TM gap above band 1 of a square photonic crystal of round rods, with plane group p4mm

Light in the plane of an infinite crystal obeys −∇²E = (2πν)² εE, for the field perpendicular to the plane, where ν is 1 over the vacuum wavelength. The cell is spanned by perpendicular vectors of length 1. With centres in fractional coordinates, ε = 9 in a disc of radius 0.09 centred at (0, 0); ε = 9 in a disc of radius 0.19 centred at (1/2, 1/2); and ε = 1 elsewhere. Bound max ν₁(k) and min ν₂(k) over the Brillouin zone.

Bounds, including that on |k|, are rounded outwards (lower ones down, upper ones up). So are the percentages that bound gap/midgap, which come from the printed bounds on ν.

Wave vectors are listed in the reciprocal basis, so exp(2πi G·r) is periodic for integers G = (h, j), and |G|² = h² + j². The discs fill f = π×0.09² ≈ 0.02545 and π×0.19² ≈ 0.1134 of the cell. So ε has mean 2.111 and Fourier coefficients 8 × Σ f F S, where F = 2J₁(x)/x at x = 2π|G| × radius, and S is the mean of exp(−2πi G·r) over the centres. These are the first few, with each entry calculated from unrounded values:

G | G² | x | F | S | coefficient
(1, 0) | 1 | 0.57, 1.19 | 0.961, 0.832 | 1, −1 | −0.559
(1, 1) | 2 | 0.80, 1.69 | 0.922, 0.684 | 1, 1 | 0.808
(2, 0) | 4 | 1.13, 2.39 | 0.848, 0.438 | 1, 1 | 0.570
(2, 1) | 5 | 1.26, 2.67 | 0.813, 0.338 | 1, −1 | −0.141
(2, 2) | 8 | 1.60, 3.38 | 0.713, 0.112 | 1, 1 | 0.247
(3, 0) | 9 | 1.70, 3.58 | 0.681, 0.058 | 1, −1 | 0.086
(3, 1) | 10 | 1.79, 3.78 | 0.650, 0.012 | 1, 1 | 0.143

Write [g] for a function's matrix in the kept plane waves. Ritz's method, with [ε], gives upper bounds. By Cauchy–Schwarz, multiplication by a positive g is at least the operator that is [1/g]⁻¹ on those waves and 0 on the rest. Apply that to g = c − ε, with a constant c > 9. The omitted waves then decouple and see ε = c. So replacing [ε] by c − [1/g]⁻¹ gives lower bounds, so long as each omitted wave has |k + G|² ≥ cν².

For example, at k = (1/2, 0) keep the two waves with |k + G|² = 0.25, the next having 1.25. The better standing wave puts 0.1389 + 0.0699 of its square in the discs, so its Ritz value is ν² ≈ 0.25/(0.2088×9 + 0.7912×1), and ν₁ ≤ 0.306. For ν = 0.261, c ≈ 18.35, and the replacement's larger eigenvalue is c − 1/(0.2088×0.10695 + 0.7912×0.057637) ≈ 3.630, at most |k|²/ν² ≈ 3.670. So ν₁ ≥ 0.261 there.

Symmetry and time reversal leave 1/8 of the zone, a triangle with corners Γ = (0, 0), X = (1/2, 0) and M = (1/2, 1/2). There |k| ≤ 0.70711, so c = (least omitted |G| − 0.70711)²/0.52², rounded down, serves up to ν = 0.52. Where a coarse search puts the edges:

waves | next G² | c | ν₁ at M | ν₂ at X | time
13 | 5 | 8.64 | ≤ 0.337, no lower bound | ≤ 0.395, no lower bound | 2 ms
45 | 16 | 40.1 | [0.3268, 0.3298] | [0.3810, 0.3870] | 7 ms
137 | 45 | 133 | [0.32909, 0.32956] | [0.38527, 0.38605] | 28 ms
349 | 113 | 364 | [0.329419, 0.329517] | [0.38580, 0.38599] | 0.3 s

With 349 waves, the symmetry points and corners have:

k | vacuum ν² | ν₁ | ν₂
Γ | 0, 1 (×4) | [0.000, 0.001] | [0.489, 0.490]
X | 1/4 (×2) | [0.280, 0.282] | [0.385, 0.386]
M | 1/2 (×4) | [0.329, 0.330] | [0.489, 0.490]

The quadratic form is convex in k. So on a triangle, the top Ritz value in the centre's lowest state is greatest at a corner, and bounds ν₁ from above. Five triangles give ν₁ ≤ 0.3373:

corners | its ν there
Γ, X, (1/4, 1/4) | 0.0462, 0.3279, 0.2339
(1/4, 1/4), X, (1/2, 1/4) | 0.2506, 0.2956, 0.3224
(1/4, 1/4), (1/2, 1/4), (3/8, 3/8) | 0.2484, 0.3223, 0.3123
(3/8, 3/8), (1/2, 1/4), (1/2, 3/8) | 0.3153, 0.3085, 0.3254
(3/8, 3/8), (1/2, 3/8), M | 0.3183, 0.3242, 0.3373

For ν₂, take the lower-bound form, replace it by its tangent in k at the centre, and add a large penalty, of rank one, on its own lowest state there. The least eigenvalue is then at most ν₂², and concave in k, so it's least at a corner. Five triangles give ν₂ ≥ 0.3514:

corners | its ν there
Γ, (1/4, 0), (1/4, 1/4) | 0.4780, 0.4493, 0.4371
(1/4, 0), (3/8, 1/8), (1/4, 1/4) | 0.4471, 0.4159, 0.4453
(1/4, 0), X, (3/8, 1/8) | 0.4429, 0.3555, 0.4174
(1/4, 1/4), X, (1/2, 1/4) | 0.4291, 0.3514, 0.4063
(1/4, 1/4), (1/2, 1/4), M | 0.4137, 0.4121, 0.4709

Now bisect the worst cell repeatedly, each half keeping its parent's bound if that is better.

triangles | max ν₁ ≤ | min ν₂ ≥ | gap/midgap ≥ | time
1 + 1 | 0.4317 | 0.3251 | not proved | 0.1 s
5 + 5 | 0.3373 | 0.3514 | 4.0% | 0.6 s
20 + 20 | 0.3296 | 0.3854 | 15.6% | 2.4 s
20 + 80 | 0.3296 | 0.3858 | 15.7% | 7.3 s

So 0.3296 < ν < 0.3858 has no TM mode. Conversely ν₁ ≥ 0.329419 at M and ν₂ ≤ 0.38599 at X, which encloses both edges and limits the ratio to 15.9%. Before rounding, the cutoff's uncertainty in those two levels makes up nearly all of the enclosures' combined width. Those two Ritz states hold 91% and 51% of their electric energy where ε = 9.

TE modes fill this gap: band 1 runs from 0 at Γ to above 0.519 at M.

With 145 waves and other sizes:

radius | max ν₁ | min ν₂
0.075, 0.175 | [0.343, 0.345] | [0.410, 0.412]
0.085, 0.185 | [0.333, 0.335] | [0.393, 0.395]
0.095, 0.195 | [0.324, 0.326] | [0.376, 0.378]
0.105, 0.205 | [0.316, 0.317] | [0.360, 0.362]

Raising ε anywhere lowers every frequency, so 0.345 < ν < 0.36 stays free of TM modes even if each radius errs independently by up to 0.015.